Grand potential of free fermions on a two-dimensional net with coordination 2 and 3 at T = 1/2

The infinite net has sites A to E in each cell (r₁,r₂). The bonds are A–B, A–C, A–E(0,−1), B–D, C–D, C–E, D–E(1,0) and their translates, where a bare letter means cell 0. Spinless fermions hop with the one-particle matrix h, whose elements are −1 on every bond, at zero chemical potential. With Boltzmann's constant 1, bound W = −T ln 2 − Ω, where Ω is the grand potential per site.

Bounds are rounded outwards (lower ones down, upper ones up), and the gaps between them come from the printed numbers.

Over h's eigenvalues ε, Ω = ⟨ε⟩/2 − T⟨ln 2cosh(ε/2T)⟩. So W is the mean of g(x) = (1/2) ln cosh(√x) over the spectrum of x = h². As a sum of T ln(1 + x/ν²) over Matsubara frequencies ν, g has derivatives of alternating sign. The largest absolute row sum of h is 3, so x ≤ 9.

Summing the squares in a row of hᵏ gives the diagonal of h²ᵏ.
At A and D, h²: 3×1² = 3; h⁴: 3² + 2² + 3×1² = 16; h⁶: 6² + 2×5² + 2² + 6×1² = 96; h⁸: 16² + 13² + 8² + 2×7² + 4×2² + 7×1² = 610.
At B, h²: 2×1² = 2; h⁴: 2×2² + 2×1² = 10; h⁶: 2×5² + 2² + 4×1² = 58; h⁸: 12² + 10² + 2×7² + 2×2² + 8×1² = 358.
At C, h²: 3×1² = 3; h⁴: 3² + 2² + 4×1² = 17; h⁶: 2×6² + 5² + 8×1² = 105; h⁸: 17² + 12² + 2×8² + 2×7² + 2×2² + 10×1² = 677.
At E, h²: 3×1² = 3; h⁴: 3² + 6×1² = 15; h⁶: 3×5² + 3×2² + 4×1² = 91; h⁸: 15² + 4×8² + 2×7² + 2×2² + 8×1² = 595.

For k = 0, 1, …, the moments mₖ = ⟨xᵏ⟩ begin 1, 14/5, 74/5, 446/5, 570, 18894/5, 128798/5, 898086/5. The means of (9 − x)xᵏ begin 31/5, 52/5, 44, 1164/5, 6756/5, 41248/5.

A Gauss, Radau or Lobatto rule replaces the spectrum by a few weighted nodes with the same moments up to order K, fixing none, one or both ends of x's range as nodes. The others are the roots of a polynomial that is orthogonal under the weight which vanishes at those ends. The rule integrates a Hermite interpolant of g, whose remainder has one sign, so rules with a node at 0 give lower bounds and the others upper bounds.
K = 1: Lobatto gives (31/45) g(0) + (14/45) g(9), so W ≥ 0.359.
   Gauss gives g(14/5), so W ≤ 0.508.
K = 2: Radau gives (87/185) g(0) + (98/185) g(37/7), so W ≥ 0.428.
   Radau gives (961/1135) g(52/31) + (174/1135) g(9) ≈ 0.2855 + 0.1770, so W ≤ 0.463.
K = 3: Lobatto gives (343/825) g(0) + 0.51543 g(55/13) + (32/465) g(9) ≈ 0 + 0.35563 + 0.07946, so W ≥ 0.4350.
   Gauss, from the roots of 29x² − 199x + 128, gives 0.616315 g(0.7184) + 0.383685 g(6.1436) ≈ 0.09953 + 0.34388, so W ≤ 0.4435.
K = 4: Radau, from the roots of 48x² − 431x + 749, gives 0.3372 g(0) + 0.3725 g(2.356) + 0.29025 g(6.6232) ≈ 0 + 0.1652 + 0.2737, so W ≥ 0.4389.
   Radau, from the roots of 1029x² − 6161x + 3032, gives 0.56315 g(0.54101) + 0.4042 g(5.446) + 0.03267 g(9) ≈ 0.07015 + 0.33344 + 0.03772, so W ≤ 0.4414.
K = 5: Lobatto, from the roots of 379x² − 2976x + 4107, gives 0.3027 g(0) + 0.346058 g(1.78649) + 0.33375958 g(6.0657516) + 0.017474 g(9) ≈ 0 + 0.122886 + 0.296538 + 0.020177, so W ≥ 0.43960.
   Gauss, from the roots of 1263x³ − 14199x² + 39322x − 12616, gives 0.4936 g(0.3682) + 0.296459 g(3.87777) + 0.2099184 g(6.996329) ≈ 0.042894 + 0.192009 + 0.205399, so W ≤ 0.44031.
K = 6: Radau, from the roots of 3154x³ − 43410x² + 169597x − 155587, gives 0.2690 g(0) + 0.32040 g(1.3214) + 0.28133 g(5.0504) + 0.1293 g(7.392) ≈ 0 + 0.08843 + 0.22018 + 0.13124, so W ≥ 0.43985.
   Radau, from the roots of 111890x³ − 1087431x² + 2462909x − 615368, gives 0.45085 g(0.28456) + 0.25917 g(3.0072) + 0.278847 g(6.42698) + 0.011132 g(9) ≈ 0.030659 + 0.138873 + 0.257691 + 0.012854, so W ≤ 0.44008.

Gaps are relative to the last row's midpoint, W ≈ 0.440, and some odd K are skipped.
K | W ≥ | W ≤ | gap/W
6 | 0.43985 | 0.44008 | 0.052%
7 | 0.439885 | 0.439939 | 0.012%
8 | 0.439905 | 0.439923 | 0.0041%
10 | 0.4399119 | 0.4399138 | 0.00043%
12 | 0.43991236 | 0.43991253 | 3.9×10⁻⁵%
These rules and 20 exact moments took 0.1 s. The high-temperature series begins 7/10 − 37/60 + 223/225 − 323/168 ≈ −0.8482, with growing terms from the second on. At K = 8, knowing only x ≤ 18 gives W ≤ 0.439930, and having no ceiling W ≤ 0.439939, which multiply the gap by 1.4 and 1.9.

The derivatives of ½√x tanh(√x/2T) and of √x alternate too. At K = 12, the first gives the energy −0.6343537 ≤ ⟨H − μN⟩ ≤ −0.6343516 per site, hence for the entropy s = (⟨H − μN⟩ − Ω)/T, 0.3042645 ≤ s ≤ 0.3042691. The second gives −0.699 ≤ Ω ≤ −0.684 at T = 0.